A particle in a polyomino of 13 squares with two partitions

· A B · ·
· C D E ·
F G H I J
· K L M ·

A to M are unit squares. Walls of zero thickness stand between D and E and between D and H. Bound the lowest eigenvalue λ of the continuum −∇² in the lettered region, with ψ = 0 on its walls. How much does λ rise when one square is removed?

Bounds, including those on each rise, are rounded outwards (lower ones down, upper ones up). Gaps and rises come from the printed bounds.

Enlarging the region lowers λ, so the enclosing 5×4 box gives λ ≥ π²(1/25 + 1/16) ≥ 1.011. Rounding it into a disc of the same area 13 also lowers it (Faber–Krahn), so λ ≥ 2.4048²π/13 ≥ 1.397. Along a wall-to-wall chord of length ℓ, the kinetic energy is at least π²/ℓ² per unit probability. Summed over the axis-parallel chords through a point, 1/ℓ² is 1/25 + 1/16 = 41/400 in G; 1/25 + 1/9 = 34/225 in I; 1/16 + 1/9 = 25/144 in K; 1/9 + 1/9 = 2/9 in M; 1/25 + 1/4 = 29/100 in H; 1/16 + 1/4 = 5/16 in A and C; and no less in B, D, E, F, J and L. So λ ≥ 41π²/400 ≥ 1.011.

The inscribed 3×2 rectangle GHIKLM gives λ ≤ 13π²/36 ≤ 3.565. A better trial state mixes the normalized ground states of four rectangles, each extended by zero: u₁ on GHIKLM (3×2, level 3.565), u₂ on FGHIJ (5×1, level 10.27), u₃ on ACGK (1×4, level 10.49) and u₄ on EIM (1×3, level 10.97). Where they overlap, (∫uᵢuⱼ, ∫∇uᵢ·∇uⱼ) is (0.543, 1.56) for u₁u₂; (0.214, 0.369) for u₁u₃; (0.290, 0.637) for u₁u₄; (0.264, 0.268) for u₂u₃; (0.326, 0.488) for u₂u₄. These are rounded to the safe side, and ψ = 50u₁ + 3u₂ + 3u₃ + 3u₄ has ∫ψ² ≥ 2851.72 and ∫|∇ψ|² ≤ 9981.478, so λ ≤ 3.501.

Hersch's method gives each shared edge its own number p, and adds p∫ψ² over that edge to the energy on one side and −p∫ψ² on the other, which changes nothing in total. Each square then separates into intervals with these Robin coefficients at their ends (∞ at walls), and λ is at least the lowest square's level. The table gives each interval's two coefficients and its ground state, with rounded constants and coordinates measured within the square, and adds up the exact levels, each rounded down.

square | x ends: ground state | y ends: ground state | level ≥
A | (∞, −0.3): sin(1.35x) | (−0.6, ∞): sin(1.05(1−y)) | 1.829 + 1.108 = 2.937
B | (0.3, ∞): sin(1.74(1−x)) | (−1, ∞): (1−y) | 3.032
C | (∞, 1.3): sin(2.12x) | (−1.2, 0.6): cosh(1.27(1−y) + 0.51) | 4.497 − 1.613 = 2.884
D | (−1.3, ∞): sinh(0.978(1−x)) | (∞, 1): sin(2.03y) | −0.956 + 4.115 = 3.159
E | (∞, ∞): sin(πx) | (−2.6, ∞): sinh(2.57(1−y)) | 9.869 − 6.604 = 3.265
F | (∞, −2.6): sinh(2.57x) | (∞, ∞): sin(πy) | −6.604 + 9.869 = 3.265
G | (2.6, 0.1): sin(1.22x + 0.44) | (0.5, 1.2): cos(1.19y − 0.40) | 1.477 + 1.412 = 2.889
H | (−0.1, 0.2): cos(0.278x + 0.35) | (0.2, ∞): sin(1.69(1−y)) | 0.077 + 2.851 = 2.928
I | (−0.2, 2.6): sin(1.01(1−x) + 0.37) | (0.4, 2.6): sin(1.37(1−y) + 0.48) | 1.010 + 1.876 = 2.886
J | (−2.6, ∞): sinh(2.57(1−x)) | (∞, ∞): sin(πy) | −6.604 + 9.869 = 3.265
K | (∞, −0.4): sin(1.26x) | (∞, −0.5): sin(1.17y) | 1.598 + 1.358 = 2.956
L | (0.4, 0.5): cos(0.914x − 0.41) | (∞, −0.2): sin(1.43y) | 0.834 + 2.050 = 2.884
M | (−0.5, ∞): sin(1.17(1−x)) | (∞, −0.4): sin(1.26y) | 1.358 + 1.598 = 2.956

Hence λ ≥ 2.884, set by C and L. Subdividing tightens this. Each row below uses the optimal p on its grid for the lower bound, and Rayleigh–Ritz with piecewise biquadratic functions for the upper one. Graded parts grow as 1:3:5:… from both ends.

parts per side | numbers p | functions | lower | upper | gap/upper | time
1 | 15 | 31 | 2.921 | 3.257 | 10% | 5 ms
2 equal | 82 | 165 | 3.016 | 3.217 | 6.2% | 10 ms
4 equal | 372 | 745 | 3.099 | 3.198 | 3.1% | 40 ms
8 equal | 1576 | 3153 | 3.143 | 3.190 | 1.5% | 0.1 s
8 graded | 1576 | 3153 | 3.163 | 3.185 | 0.69% | 0.1 s
16 graded | 6480 | 12961 | 3.1771 | 3.1835 | 0.20% | 0.6 s

The certificate's 2.884 closes 83% of the gap between Faber–Krahn's 1.397 and the upper bound 3.1835.

Removing a square can only raise λ. The same method encloses the new level, here for seven of the squares, favouring the well-occupied ones, beside the (uncertified) probability that each held before. Rises are measured from [3.1771, 3.1835].

removed | probability | lower | upper | rise
F | 0.4% | 3.275 | 3.284 | 2.8% to 3.4%
G, which cuts off F and ABCD | 15% | 4.177 | 4.192 | 31% to 32%
H | 27% | 4.662 | 4.670 | 46% to 47%
I, which cuts off E and J | 13% | 4.000 | 4.024 | 25% to 27%
J | 0.3% | 3.256 | 3.266 | 2.2% to 2.8%
L | 24% | 4.551 | 4.567 | 42% to 44%
M | 8.4% | 3.970 | 3.994 | 24% to 26%